A Delsarte–Yudin test of orthogonal simplices with 7 and 8 vertices as a ground state of 1/(r² + 1)² on S¹²

N = 15 classical particles lie on the unit sphere in ℝ¹³, and r is the chord between two. The energy E sums 1/(r² + 1)² over all 105 pairs, and E₀ is its minimum. The candidate is the vertices of regular simplices of 7 and 8 points, centred at 0 in mutually orthogonal subspaces.

Bounds are rounded outwards (lower ones down, upper ones up). Unlike other decimals, differences from a bound (also as percentages) use its printed value, and shares of the slack are rounded so that they add up.

The simplices contain 21 pairs with inner product −1/6 and 28 pairs with inner product −1/7, and the other 56 pairs are orthogonal.

With t = x·y = 1 − r²/2, a pair has f(t) = 1/(3 − 2t)². The zonal polynomials of S¹² are P₁ = t, P₂ = (13t² − 1)/12, P₃ = (5t³ − t)/4, P₄ = (85t⁴ − 30t² + 1)/56, P₅ = (323t⁵ − 170t³ + 15t)/168, … Decimals are calculated from unrounded values, and then rounded.
t | partners n (mean) | f | P₂ | P₃ | P₄ | P₅
−1/6 | 14/5 | 9/100 | −23/432 | 31/864 | 43/10368 | −1949/186624
−1/7 | 56/15 | 49/529 | −3/49 | 11/343 | 127/16807 | −1167/117649
0 | 112/15 | 1/9 | −1/12 | 0 | 1/56 | 0
So E/N = ½ Σ n f = 5097029/7141500. The candidate's structure factors S_k = 1 + Σ n P_k are S₁ = 0, S₂ = 1/7560, S₃ = 25829/21168, S₄ = 1.1732, S₅ = 0.93373, so it's a 1-design. Any configuration's S_k are sums of squares, and for h = Σ c_k P_k,
2E/N = 15c₀ − h(1) + Σ n (f − h) + Σ_(k≥1) c_k S_k.
A bound needs h ≤ f and c₁, c₂, … ≥ 0.

Interpolating f at its own −1/6, −1/6, −1/7, −1/7, 0, 0 gives Newton coefficients 9/100, 27/250, 6552/66125, 0.0806102, 0.0685605, 0.0555873, and h = 0.124089 + 0.177623 P₁ + 0.170277 P₂ + 0.128225 P₃ + 0.0678402 P₄ + 0.0289123 P₅. It proves E₀/N ≥ 0.5821, and misses the candidate by (c₂S₂ + c₃S₃ + c₄S₄ + c₅S₅)/2 ≈ 0.132.

In an ideal 2-design, the 14 partners would have Σt = −1, Σt² = 2/13. Radau quadrature puts them at −1 and the root of 169t + 11, that is at −1, −0.0651, with weights 0.09, 13.91. Let h touch f nearby. The divided differences of f at −1, −1/15, −1/15 are
order 0: 1/25, 225/2209, 225/2209
order 1: 732/11045, 13500/103823
order 2: 7092/103823
Newton's products expand as
t + 1 = 1 + P₁
(t + 1)(t + 1/15) = 28/195 + (16/15) P₁ + (12/13) P₂
So h = 0.116083 + (72228/519115) P₁ + (85104/1349699) P₂. The slack f − h = (36/103823)(t + 1)(t + 1/15)²(413 − 197t)/(3/2 − t)² is nonnegative on [−1, 1). Hence E₀/N ≥ (15c₀ − h(1))/2 ≈ (15 × 0.116083 − 0.318274)/2, and
0.71148 ≤ E₀/N ≤ 0.71372.

These bounds differ by 0.00224, which is 1.4% of the 0.158 saved over random positions. Of the slack, 29.0% comes from t = −1/6, 23.6% from t = −1/7, 47.2% from t = 0 and 0.2% from S₂. The best of 100 numerical descents has the candidate's energy, to 0.01% of the gap, so its optimality is left open here.

Lower degrees give 0.7086 (degree 1, contacts at −0.071).